Quantum Max Cut on a tree with 12 vertices

On 12 qubits, hᵢⱼ = (1 − SWAPᵢⱼ)/2 projects on a singlet. Bound the top eigenvalue λ of Σ hᵢⱼ over the 11 edges 1–2, 2–3, 2–10, 3–4, 3–6, 5–6, 6–7, 8–9, 9–10, 10–11, 11–12.

Bounds are rounded outwards (lower ones down, upper ones up). Percentages come from the printed bounds, and the share of λ that the matching achieves is rounded down.

Any state's score bounds λ from below. A maximum cut, {1,3,5,7,8,10,12} | {2,4,6,9,11}, takes every edge, and scores 11/2 as a product state. Singlets on the matching 2–10, 3–4, 6–7, 8–9, 11–12 leave 1/4 on the other edges, and score 5 + 6/4 = 6.5.

From above, a star of d edges has Σh ≤ (d+1)/2, so the positive parts of 2⟨h⟩ − 1 form a fractional matching. Its dual, yᵢ + yⱼ ≥ 1 with y = 1 on {2,3,6,9,11} (0 elsewhere), gives λ ≤ (11 + 5)/2 = 8.

Squares of Hermitian operators are nonnegative, and expand by h² = h and {hᵢⱼ, hᵢₖ} = (hᵢⱼ + hᵢₖ − hⱼₖ)/2. Images are under the 4 symmetries generated by (5 7) and (8 12)(9 11).
  (5 − 3(h₁,₂ + h₂,₁₀) − h₂,₃)² = 25 − 15(h₁,₂ + h₂,₁₀) − 6h₂,₃ − 1.5(h₁,₃ + h₃,₁₀) − 4.5h₁,₁₀, weight 20
  (8 − 3(h₂,₃ + h₃,₆) − 6h₃,₄)² = 64 − 25.5(h₂,₃ + h₃,₆) − 42h₃,₄ − 9(h₂,₄ + h₄,₆) − 4.5h₂,₆, weight 7
  (5 − h₃,₆ − 3(h₅,₆ + h₆,₇))² = 25 − 6h₃,₆ − 15(h₅,₆ + h₆,₇) − 1.5(h₃,₅ + h₃,₇) − 4.5h₅,₇, weight 20
  (3 − 2(h₈,₉ + h₉,₁₀))² = 9 − 6(h₈,₉ + h₉,₁₀) − 2h₈,₁₀, weight 50, 2 images
The weighted sum is ≥ 0, with constant 20×25 + 7×64 + 20×25 + 2×50×9 = 2348. Dropping non-edges, each coefficient of −h should reach 300:
  1–2: 20×15 = 300
  2–3: 20×6 + 7×25.5 = 298.5, short by 1.5
  2–10: 20×15 = 300
  3–4: 7×42 = 294, short by 6
  3–6: 7×25.5 + 20×6 = 298.5, short by 1.5
  5–6, 6–7: 20×15 = 300
  8–9, 11–12: 50×6 = 300
  9–10, 10–11: 50×6 = 300
Since h ≤ 1, λ ≤ (2348 + 9)/300 < 7.8567.

Diagonalization certifies 7.5466 ≤ λ ≤ 7.5467. Measured from the lower end, the stars are 6.0% off and these squares 4.1%. At level k of a hierarchy, a semidefinite program finds the best sum of squares of degree-k polynomials in Paulis or swaps:
  Pauli level 1 (40 moments): λ ≤ 11.0001, 46% off
  swap level 1 (672 moments, 0.2 s): λ ≤ 7.5973, 0.67% off
  Pauli level 2 (672 moments, 0.5 s): λ ≤ 7.5603, 0.18% off
  swap level 1 plus products of two edges (1151 moments, 0.9 s): λ ≤ 7.5492, 0.034% off

Uncertified ⟨h⟩ at swap level 1 (in brackets, the top eigenstate), for one edge of each symmetry class: 0.80 (0.82) on 1–2, 0.50 (0.48) on 2–3, 0.59 (0.56) on 2–10, 0.87 (0.88) on 3–4, 0.49 (0.47) on 3–6, 0.72 (0.72) on 5–6, 0.85 (0.87) on 8–9, 0.60 (0.57) on 9–10. The relaxation puts 4.003 on the 10 pairs within {8…12}, where a total spin ≥ 1/2 allows (5 − 1)(5 + 3)/8 = 4. That constraint alone gains almost nothing.

Total spin 6 scores 0. For each lower total spin S, the top eigenvalue, and its bound from swap level 1 with ⟨hS²⟩ = S(S+1)⟨h⟩ imposed:
  S = 5, irrep [11,1], dimension 12 − 1 = 11: 2.494; bound 2.494
  S = 4, irrep [10,2], dimension 66 − 12 = 54: 4.544; bound 4.639
  S = 3, irrep [9,3], dimension 220 − 66 = 154: 5.822; bound 6.141
  S = 2, irrep [8,4], dimension 495 − 220 = 275: 6.918; bound 7.191
  S = 1, irrep [7,5], dimension 792 − 495 = 297: 7.547; bound 7.596
  S = 0, irrep [6,6], dimension 924 − 792 = 132: 7.498; bound 7.550
Only S = 0 and 1 have bounds reaching λ.

By the printed squares alone, the matching achieves 6.5/7.8567 ≥ 82.7% of λ.